Two protons and seven neutrons in the 0g9/2 shell with an attraction in J = 6 pairs alone: bounds on the lowest T = 5/2 level

Two protons and seven neutrons occupy one j = 9/2 orbit, a finite basis of 20 states. In MeV,
H = −n₆,
where n_J counts the pairs of angular momentum J = 0, …, 9 (isospin 1 for even J, 0 for odd). The lowest level thus has as many J = 6 pairs as its quantum numbers permit. Bound E, the lowest of the 321 levels with isospin T = 5/2 and any total spin I.

Bounds are rounded outwards (lower ones down, upper ones up), and the certificate's collected terms down. Gaps and percentages come from the printed numbers.

⟨H⟩ depends only on the mean n_J ≥ 0, so minimizing it under any conditions that every state obeys bounds E from below. There are 9·8/2 = 36 pairs, so E ≥ 36·(−1) = −36. Written as a sum over pairs, T² fixes Y = n₀ + n₂ + n₄ + n₆ + n₈ at T(T + 1)/2 + 3·9·7/8 = 28. These sum rules give −28.00, at n₁ = 8 and n₆ = 28.

The square of the rank-k multipole operator (k = 1, …, 9) can't be negative. Recoupled into pairs, it is G_k = 9 + 2 Σ R_k(J) n_J ≥ 0, with R_k(J) = −10(−1)^J{9/2 9/2 J; 9/2 9/2 k} (a 6j symbol). The isovector one (k ≥ 1) is G′_k = 27 + 2 (Σ_(J even) − 3 Σ_(J odd)) R_k(J) n_J ≥ 0. The SO(5) quasi-spin Casimir gives n₀ = [(9 − v)(17 − v)/4 + t(t + 1) − 35/4]/10 at seniority v and reduced isospin t. State counting allows (v, t) = (1, 1/2), (3, 3/2), (3, 1/2), (5, 5/2), (5, 3/2) and (5, 1/2), with n₀ = 12/5, 8/5, 13/10, 6/5, 7/10 and 2/5, so 2/5 ≤ n₀ ≤ 12/5.

Of these 20 inequalities the minimum violates ten. Each step imposes the violated one that raises the bound most. Only the closest runners-up are named, and bounds come from the unrounded minima.
1. G₆ = 9 + (858 n₀ + 130 n₁ − 416 n₂ − 160 n₃ + 328 n₄ + 104 n₅ − 365 n₆ + 247 n₇ − 75 n₈ + 9 n₉)/429 is −12.4 there. Imposing G₆ ≥ 0 gives E ≥ −24.42, at n₀ ≈ 3.58, n₆ ≈ 24.42 and n₇ = 8. In its place, G₂ (which was −4.1) would give −26.63, n₀ ≥ 2/5 would give −27.60 and G₇ (which was −5.0) would give −27.93.
2. G₇ = 9 − (43758 n₀ − 5746 n₁ − 21216 n₂ + 11424 n₃ + 11288 n₄ − 19176 n₅ + 12597 n₆ − 4603 n₇ + 927 n₈ − 81 n₉)/21879 is −10.5 there. Imposing G₇ ≥ 0 gives E ≥ −20.21, at n₀ ≈ 0.240, n₄ ≈ 7.55, n₅ = 8 and n₆ ≈ 20.21. In its place, n₀ ≤ 12/5 would give −23.52, G₁ (which was −3.5) would give −23.77 and G₂ (which was −15) would give −23.94.
3. G₁ = 9 − (198 n₀ + 190 n₁ + 174 n₂ + 150 n₃ + 118 n₄ + 78 n₅ + 30 n₆ − 26 n₇ − 90 n₈ − 162 n₉)/99 is −12.9 there. Imposing G₁ ≥ 0 gives E ≥ −18.06, at n₄ ≈ 5.07, n₅ ≈ 3.81, n₆ ≈ 18.06, n₇ ≈ 4.19 and n₈ ≈ 4.87. In its place, G₂ (which was −14) would give −19.00.
4. G₂ = 9 + (66 n₀ + 58 n₁ + 43 n₂ + 23 n₃ + n₄ − 19 n₅ − 32 n₆ − 32 n₇ − 12 n₈ + 36 n₉)/33 is −16.4 there. Imposing G₂ ≥ 0 gives E ≥ −15.91, at n₀ ≈ 3.21, n₂ ≈ 2.15, n₅ ≈ 5.44, n₆ ≈ 15.91, n₈ ≈ 6.74 and n₉ ≈ 2.56. In its place, n₀ ≥ 2/5 would give −17.99.
5. G₅ = 9 − (858 n₀ + 338 n₁ − 247 n₂ − 387 n₃ − 17 n₄ + 339 n₅ + 104 n₆ − 376 n₇ + 204 n₈ − 36 n₉)/429 is −7.33 there. Imposing G₅ ≥ 0 gives E ≥ −15.85, at n₀ ≈ 1.117, n₂ ≈ 2.054, n₄ ≈ 5.156, n₅ ≈ 3.620, n₆ ≈ 15.849, n₈ ≈ 3.824 and n₉ ≈ 4.380. In its place, n₀ ≤ 12/5 would give −15.89.
Now all 20 hold. For a certificate, subtract the conditions with rounded multipliers, collect terms, and give all 36 pairs the lowest coefficient:
H ≥ H − 0.5831 G₆ − 0.6009 G₇ − 0.1571 G₁ − 0.1596 G₂ − 0.007795 G₅ − 0.4926 (Y − 28)
≥ 0.2163 − 0.4465 n₀ − 0.3074 n₁ − 0.4462 n₂ + 0.6509 n₃ − 0.4463 n₄ − 0.4462 n₅ − 0.4463 n₆ − 0.3555 n₇ − 0.4463 n₈ − 0.4463 n₉
≥ 0.2163 − 36·0.4465 ≥ −15.86. The unrounded certificate, which isn't printed, proves the stronger −15.85.
Leaving out one group at a time, the linear program falls to −24.65 without the even-rank G_k and to −20.99 without the odd-rank G_k, and can spare seniority or the G′_k.

Trial states in this sector bound E from above. The one of seniority 1, with n_J ≈ 2.40, 0.44, 2.91, 1.02, 5.24, 1.60, 7.56, 2.18, 9.89, 2.76, gives E ≤ −7.56. The best T = 5/2 vector in 356 determinants (40 ms), with n_J ≈ 0.80, 0.43, 3.12, 1.20, 5.10, 1.71, 10.98, 2.03, 8.00, 2.63, gives E ≤ −10.98. The best vector's excess of 4.88 MeV over −15.86 comes from the certificate's terms (multiplier times value in the unrounded state), led by 0.6009·2.55 for G₇ (31%), 1.0974·1.20 for n₃ (27%), 0.5831·2.06 for G₆ (25%), 0.1596·2.77 for G₂ (9%) and 0.091·2.03 for n₇ (4%).

For O of the form a†a†a† (T1) or a†a†a (T2), the three-body terms of O†O + OO† ≥ 0 cancel, which leaves 49 matrix conditions on the n_J, of size ≤ 10. Step 5 violates 19, above all T2 at rank 11/2 and isospin 1/2. That one implies −82 n₀ + 82 n₁ + 33 n₂ + 82 n₃ − 3 n₄ − n₅ − 6 n₆ + 62 n₇ + 7 n₈ − 27 n₉ ≥ 0, where step 5 has −229, and this cut alone gives −15.58. With all 49, a minimum (uncertified) has n_J ≈ 1.27, 0.61, 3.00, 0.39, 4.49, 1.54, 13.11, 2.39, 6.13, 3.07.
conditions | E ≥ | gap | time
sum rules | −28.00 | 589% | <1 ms
linear program | −15.85 | 169% | 2 ms
+ T1 | −15.21 | 146% | 20 ms
+ T2 | −13.12 | 74% | 70 ms
Gaps to the upper bound are shares of the 2.89 MeV of binding below −8.09, the mean energy of all T = 5/2 states. So −13.12 ≤ E ≤ −10.98 MeV, with the lower bound from the T2 row, whose own certificate isn't printed.

At fixed I, Σ J(J + 1) n_J is fixed too, and each spin gets its own two lower bounds and upper bound. Here are eight of them.
I | levels | linear program | + T1, T2 | E ≤
1/2 | 8 | −15.85 | −13.10 | −9.96
3/2 | 15 | −15.83 | −13.11 | −10.94
5/2 | 22 | −15.80 | −13.08 | −10.51
7/2 | 26 | −15.75 | −13.03 | −10.98
9/2 | 30 | −15.70 | −12.97 | −10.80
11/2 | 31 | −15.63 | −12.89 | −10.60
13/2 | 32 | −15.54 | −12.79 | −10.78
15/2 | 30 | −15.45 | −12.68 | −10.90
The lowest T = 5/2 level lies at or below −10.98. Run on all 19 possible spins, listed or not, the linear program excludes none. Adding T1 and T2 leaves I ≤ 29/2, the least bound among the rest being −10.68 at I = 31/2. The least of all the spins' bounds, at I = 3/2, sharpens the result to E ≥ −13.11 MeV.